Weighted cluster bounds for the t–J–V model on the square lattice of coupled ladders at n = 1/3

Spin-½ electrons move on an infinite two-dimensional lattice with sites A and B in each cell, and the operators c are projected so that no site is doubly occupied. Each cell's bonds, with the far end's cell offset in brackets, are of three types:
  α (in ladders): A–B, with t = 1, V = 2, J = 1.5
  β (in ladders): A–A(0,1), B–B(0,1), with t = 1, V = 2, J = 1.5
  γ (between ladders): B–A(1,0), with t = 0.8, V = 1.6, J = 0.96
Each site has four bonds.

  H = Σ_bonds [−t T_ij + V n_i n_j + J(S_i·S_j − (1/4) n_i n_j)],

with T_ij = Σ_σ (c†_iσ c_jσ + h.c.), n_i = n_i↑ + n_i↓ and S_i the spin at i. There are n = 1/3 electrons per site, or 2/3 per cell, and e is the ground-state energy per site. How well do clusters of 2 to 10 sites bound e from below?

Bounds are rounded outwards (lower ones down, upper ones up), and a tiny safety margin can shift even round values. Unless stated otherwise, gaps and percentages come from the printed numbers.

Single bonds. Sharing each site's terms equally among its bonds writes H − μ Σ n_i, with μ = −4, as a sum of two-site operators h.
  α, 1 per cell: h = −T_12 + 1.5 S_1·S_2 + 1.625 n_1 n_2 + (n_1 + n_2). With N = 0 to 2 electrons the lowest levels are 0, 0 and 2.5.
  β, 2 per cell: the same h as α.
  γ, 1 per cell: h = −0.8 T_12 + 0.96 S_1·S_2 + 1.36 n_1 n_2 + (n_1 + n_2). The levels are 0, 0.2 and 2.64.
A cell has ⟨Σ n_i⟩ = 2/3, so e ≥ [0 + 2 × (0) + 0 − 4 × 2/3]/2 ≥ −1.3334.

Upper bounds come from trial states. Uncorrelated sites, filled at random, have energy 1247/3600. A Fermi sea with one fixed spin direction on each site in a tripled cell (a net spin of 0.17 per site, densities that differ by up to 0.55 on equivalent sites) gives e ≤ −0.4596. Separate strips holding 7/8 of the bonds, in matrix-product states of bond dimension 120, give e ≤ −0.6005. A gap is the distance from a lower bound to −0.6005, relative to the energy 1247/3600 + 0.6005 ≈ 0.9469 gained over the uncorrelated sites.

Anderson's clusters. Averaging a ground state over the lattice's symmetries keeps its energy and gives equivalent terms equal means. All sites are equivalent. So if a cluster operator h has the same total coefficient, for each type of term, as one cell of H − μ Σ n_i, then 2e − (2/3)μ = ⟨h⟩, which is at least the lowest level λ of h over all sectors of particle number and Sᶻ. Each bound has its own best μ, and a cluster's means refer to a mixture of the lowest states of h with the right density. Several clusters (I, II, …) may share h, and then their λ add. In equal sharing, each of them counts once for every symmetric copy that it has per cell. The table gives the lower bound on e when each total is shared equally, and when the shares are optimized. Sites are named by position, so B10 is site B of cell (1,0).
row | sites | shape | bonds | largest sector | equal weights | optimized | gap | seconds
(a) | A00 B00 A01; B00 B01 A10 | path; path | 1α 1β; 1β 1γ | 6 | −1.3475 | −1.2667 | 70% | <0.1
(b) | A00 B00 B01 A10 | star | 1α 1β 1γ | 12 | −1.1780 | −1.0822 | 51% | <0.1
(c) | A00 B00 A01 B01 A10 | 4-ring, one dangling site | 2α 2β 1γ | 30 | −1.0717 | −1.0334 | 46% | <0.1
(d) | B00 A01 B01 B02 A11 | star | 1α 2β 1γ | 30 | −1.0111 | −0.9715 | 39% | <0.1
(e) | A00 B00 A01 B01 A10 A11 | two 4-rings | 2α 3β 2γ | 90 | −1.0283 | −1.0073 | 43% | 0.1
(f) | A00 B00 A01 B01 B02 A11 | 4-ring, two dangling sites | 2α 3β 1γ | 90 | −1.0662 | −0.9710 | 39% | 0.2
(g) | A00 B00 A01 B01 A02 B02 A11 | two 4-rings, one dangling site | 3α 4β 1γ | 210 | −0.9533 | −0.8928 | 31% | 0.2
(h) | A00 B00 A01 B01 A02 B02 A10 A11 | three 4-rings | 3α 5β 2γ | 560 | −0.8946 | −0.8506 | 26% | 0.5
(i) | B01 A10 B10 A11 B11 A12 B12 A21 | two 4-rings, two dangling sites | 3α 4β 2γ | 560 | −0.8819 | −0.8470 | 26% | 0.3
(j) | A00 B00 A01 B01 A02 B02 A10 A11 A12 | four 4-rings | 3α 6β 3γ | 1680 | −0.8562 | −0.8140 | 23% | 0.8
(k) | A00 B00 A01 B01 A02 B02 B03 A11 A12 | three 4-rings, one dangling site | 3α 6β 2γ | 1680 | −0.8851 | −0.8153 | 23% | 2
(l) | A00 B00 A01 B01 A02 B02 A03 B03 A11 A12 | four 4-rings | 4α 7β 2γ | 4200 | −0.8526 | −0.7956 | 21% | 5
(m) | B00 A01 B01 A02 B02 B03 A10 A11 B11 A12 | three 4-rings, two dangling sites | 3α 6β 3γ | 4200 | −0.8689 | −0.8017 | 21% | 17
With equal weights (e), (f), (k) and (m) each lose to some smaller cluster. Optimized, (h) with 8 sites beats every equal-weight row. At equal size, optimized (d) beats (c), (f) beats (e) and (i) beats (h) despite having fewer bonds.

Number the sites as listed, from 1. Row (a) has bonds α 12, β 13 in I and β 12, γ 13 in II. Its optimized weights, at μ = −0.5, round to
  h on I = −T_12 − 1.15 T_13 + 1.5 S_1·S_2 + 1.54 S_1·S_3 + 1.625 n_1 n_2 + 1.58 n_1 n_3 + 0.94 n_1 − 0.21 n_2 − 0.06 n_3.
  h on II = −0.85 T_12 − 0.8 T_13 + 1.46 S_1·S_2 + 0.96 S_1·S_3 + 1.67 n_1 n_2 + 1.36 n_1 n_3 + 0.66 n_1 − 0.14 n_2 − 0.19 n_3.
With 0, 1, 2, … electrons the lowest levels are about 0.00, −1.210, −1.210, 2.35 on I; 0.00, −0.990, −0.983, 2.11 on II. The proved minima give e ≥ [−1.2101 − 0.9901 − 0.5 × 2/3]/2 ≥ −1.2668. Keeping more decimals of the minima gives −1.2667.

Row (c) has bonds α 12 34, β 13 24, γ 25. Its optimized weights, at μ = −1.78, round to
  h = −0.8 T_12 − 0.2 T_34 − 0.77 T_13 − 1.23 T_24 − 0.8 T_25 + 0.82 S_1·S_2 + 0.68 S_3·S_4 + 1.67 S_1·S_3 + 1.33 S_2·S_4 + 0.96 S_2·S_5 + 0.72 n_1 n_2 + 0.905 n_3 n_4 + 1.4 n_1 n_3 + 1.85 n_2 n_4 + 1.36 n_2 n_5 + 0.82 n_1 + 1.41 n_2 + 0.56 n_3 + 0.52 n_4 + 0.25 n_5.
The levels are about 0.00, −0.882, −0.879, −0.02, 2.19, 7.21. The proved minimum gives e ≥ [−0.8819 − 1.78 × 2/3]/2 ≥ −1.0343. A separate certificate, not shown, has less rounded coefficients, and its own minimum over all particle numbers gives −1.0334.

Row (d) has bonds α 23, β 13 34, γ 35. Its optimized weights, at μ = −1.16, round to
  h = −T_23 − 2(T_13 + T_34)/2 − 0.8 T_35 + 1.5 S_2·S_3 + 3(S_1·S_3 + S_3·S_4)/2 + 0.96 S_3·S_5 + 1.625 n_2 n_3 + 3.25(n_1 n_3 + n_3 n_4)/2 + 1.36 n_3 n_5 + 0.51(n_1 + n_4)/2 + 0.25 n_2 + 1.43 n_3 + 0.13 n_5.
The levels are about 0.00, −1.170, −1.169, −0.45, 0.23, 6.48. The proved minimum gives e ≥ [−1.1701 − 1.16 × 2/3]/2 ≥ −0.9718. A separate certificate with less rounded coefficients gives −0.9715.

Row (j) has bonds α 12 34 56, β 13 24 35 46 78 89, γ 27 48 69. In its certificate, at μ = −0.16, h is the sum over rows of the coefficient times the average of the operators.
operators | equal share | mean at equal shares (uncertified) | optimized coefficient, rounded
T_ij on α bonds, total −1:
  T_12, T_56 | 2/3 | 0.50 | −0.47
  T_34 | 1/3 | 0.41 | −0.53
T_ij on β bonds, total −2:
  T_13, T_35 | 1/3 | 0.60 | −0.39
  T_24, T_46 | 1/3 | 0.48 | −1.27
  T_78, T_89 | 1/3 | 0.65 | −0.34
T_ij on γ bonds, total −0.8:
  T_27, T_69 | 2/3 | 0.30 | −0.44
  T_48 | 1/3 | 0.28 | −0.36
S_i·S_j on α bonds, total 1.5:
  S_1·S_2, S_5·S_6 | 2/3 | −0.01 | 1.08
  S_3·S_4 | 1/3 | −0.04 | 0.42
n_i n_j on α bonds, total 1.625:
  n_1 n_2, n_5 n_6 | 2/3 | 0.03 | 0.76
  n_3 n_4 | 1/3 | 0.07 | 0.865
S_i·S_j on β bonds, total 3:
  S_1·S_3, S_3·S_5 | 1/3 | −0.03 | 0.88
  S_2·S_4, S_4·S_6 | 1/3 | −0.03 | 1.36
  S_7·S_8, S_8·S_9 | 1/3 | −0.02 | 0.76
n_i n_j on β bonds, total 3.25:
  n_1 n_3, n_3 n_5 | 1/3 | 0.04 | 0.94
  n_2 n_4, n_4 n_6 | 1/3 | 0.03 | 2.02
  n_7 n_8, n_8 n_9 | 1/3 | 0.02 | 0.29
S_i·S_j on γ bonds, total 0.96:
  S_2·S_7, S_6·S_9 | 2/3 | −0.01 | 0.66
  S_4·S_8 | 1/3 | −0.02 | 0.3
n_i n_j on γ bonds, total 1.36:
  n_2 n_7, n_6 n_9 | 2/3 | 0.04 | 0.46
  n_4 n_8 | 1/3 | 0.10 | 0.9
n_i, total 0.32:
  n_1, n_5 | 2/9 | 0.34 | −0.03
  n_2, n_6 | 2/9 | 0.30 | 0.09
  n_3 | 1/9 | 0.39 | −0.02
  n_4 | 1/9 | 0.29 | 0.17
  n_7, n_9 | 2/9 | 0.29 | 0.13
  n_8 | 1/9 | 0.45 | −0.02
The levels are about 0.00, −1.09, −1.516, −1.521, −1.486, −1.25, −0.91, −0.23, 0.68, 4.37. The proved minimum gives e ≥ [−1.5215 − 0.16 × 2/3]/2 ≥ −0.8141. A separate certificate with less rounded coefficients gives −0.8140. Equal weights let ⟨T_78⟩ exceed ⟨T_24⟩ by 0.17, and the optimum brings both to about 0.52.

Reweighting (j) gains 0.0422, or 17% of its gap at equal weights. By the unrounded bounds of separate runs, reweighting only T_ij gives 53% of that gain, only n_i gives 26%, only n_i n_j gives 25% and only S_i·S_j gives 16%. Reweighting all but T_ij gives 77%, all but n_i gives 98%, all but n_i n_j gives 92% and all but S_i·S_j gives over 99%.

The gap 0.2135 of (j) splits among the terms of H by the difference of their uncertified means:
term | coefficient per site | mean in the bound | in the best trial state | part of the gap
T_ij on α bonds | −0.5 | 0.4493 | 0.5092 | −0.030
T_ij on β bonds | −1 | 0.5223 | 0.4294 | 0.093
T_ij on γ bonds | −0.4 | 0.3828 | 0.1299 | 0.101
S_i·S_j on α bonds | 0.75 | −0.0286 | −0.0337 | −0.004
n_i n_j on α bonds | 0.8125 | 0.0561 | 0.0518 | −0.003
S_i·S_j on β bonds | 1.5 | −0.0265 | −0.0245 | 0.003
n_i n_j on β bonds | 1.625 | 0.0425 | 0.0583 | 0.026
S_i·S_j on γ bonds | 0.48 | −0.0201 | −0.0062 | 0.007
n_i n_j on γ bonds | 0.68 | 0.0622 | 0.0937 | 0.021

Result: −0.7956 ≤ e ≤ −0.6005, a gap of 21%. The lower bound comes from row (l), by a separate certificate that is not shown. The best mean-field energy found, −0.4596, is too high by 0.1409 to 0.3360.